Counting the vibrational levels of ⁴¹K⁺–¹³²Xe

Let ρ = r/(3.5 Å) > 0 be the scaled separation in ⁴¹K⁺–¹³²Xe, and u = 1/ρ. Without rotation, in cm⁻¹,

H = −B d²/dρ² + V, B = 0.04402, V = −2080u⁴ + 5060u⁶ − 20350u⁸ + 27100u¹⁰ − 13640u¹² + 2480u¹⁴.

B belongs to the reduced mass 31.26 daltons. V was fitted to counterpoise-corrected CCSD(T) energies in a diffuse triple-zeta basis from 3.0 to 7.8 Å (rms error 0.5% of the depth), so its coefficients are not the true long-range constants. The rounded numbers define H, whose continuum starts at 0.

Bound the number N of negative eigenvalues, and the scattering length of this model. All claims are about this model, not about experiment.

Bounds on the scattering length, and figures marked "at least" or "at most", are rounded outwards (lower ones down, upper ones up).

The substitution ψ(ρ) = ρφ(u) turns ⟨H⟩/B into ∫(φ′² + qφ²)du, where bound states have φ(0) = 0, and

q = V/(Bu⁴) ≈ −47250 + 114900u² − 462300u⁴ + 615600u⁶ − 309900u⁸ + 56340u¹⁰.

The long tail is now a finite well, since q ≥ 0 beyond u ≈ 1.14904. Bargmann's bound is the integral of u|q| over that well, about 31192.52 − 50092.73 + 177322.76 − 233828.66 + 124308.24 − 24866.98 = 24035.15, so N ≤ 24035.

The curve Au⁶ − Cu⁴ is solvable at zero energy, by u·exp(−√(A/B)u²/2) times Laguerre polynomials, and gains a level each time C/√(AB) passes 3, 7, 11, …. It lies under V for A = 2200 and C = 3729, as 1649 + 2860u² − 20350u⁴ + 27100u⁶ − 13640u⁸ + 2480u¹⁰ ≥ 0. Then C/√(AB) = 378.93, so N ≤ 94.

By Sturm's oscillation theorem, N is the number of nodes of the solution of φ″ = qφ that decays into the repulsive wall; it need not vanish at u = 0. Enclose q between staircases and integrate from a point beyond which q ≥ 0. The higher staircase, started with φ = 0, raises H and can only lose nodes. The lower one, started with φ′ = 0, can only gain them. On 4 steps of 0.29, with the phase 0.29√(−q) of each step in units of π:

u | q at most | phase | nodes so far | q at least | phase | nodes so far
1.16 to 0.87 | 3000 | – | 0 | −45900 | 19.78 | 20
0.87 to 0.58 | −41100 | 18.71 | 19 | −47700 | 20.16 | 40
0.58 to 0.29 | −38200 | 18.04 | 37 | −41200 | 18.74 | 59
0.29 to 0 | −40500 | 18.58 | 55 | −47300 | 20.08 | 79

These staircases give 55 ≤ N ≤ 79. Once the two counts agree, no level crosses zero between the staircases, and the scattering length −3.5φ′(0)/φ(0) Å lies between theirs. Starting from u = 1.3:

steps | N | scattering length (Å) | time
16 | 68 to 75 | no bound | 70 ms
64 | 71 to 72 | no bound | 300 ms
256 | 71 to 72 | no bound | 20 ms
1024 | 71 to 72 | no bound | 80 ms
4096 | 71 to 72 | no bound | 300 ms
16384 | 71 | [−25954, −15123] | 1.3 s
65536 | 71 | [−20456, −17936] | 5.1 s

So ⁴¹K⁺–¹³²Xe has exactly 71 vibrational levels in this model. Bargmann's integral is 339 times that, and the solvable curve has 23 too many. The semiclassical count, the integer part of ∫√(−q)du/π + 1/4 = 71.987, is right. Gribakin and Flambaum's estimate of the length is −760.807 tan 71.4872395π = −18968 Å, which is not excluded. Some other isotopes, with 65536 steps:

pair | B | semiclassical | N | scattering length (Å)
³⁹K⁺–¹²⁹Xe | 0.04599 | 70.43 | 70 | [154.4, 158.4]
³⁹K⁺–¹³¹Xe | 0.04583 | 70.56 | 70 | [−135.7, −131.7]
³⁹K⁺–¹³²Xe | 0.04575 | 70.62 | 70 | [−292.1, −287.6]
⁴⁰K⁺–¹³¹Xe | 0.04494 | 71.25 | 71 | [752.6, 760.5]
⁴¹K⁺–¹²⁹Xe | 0.04428 | 71.78 | 71 | [−901.0, −891.5]

Gaps and ratios use the printed bounds unless stated. Intermediate decimals and uncertified values are each rounded from full precision.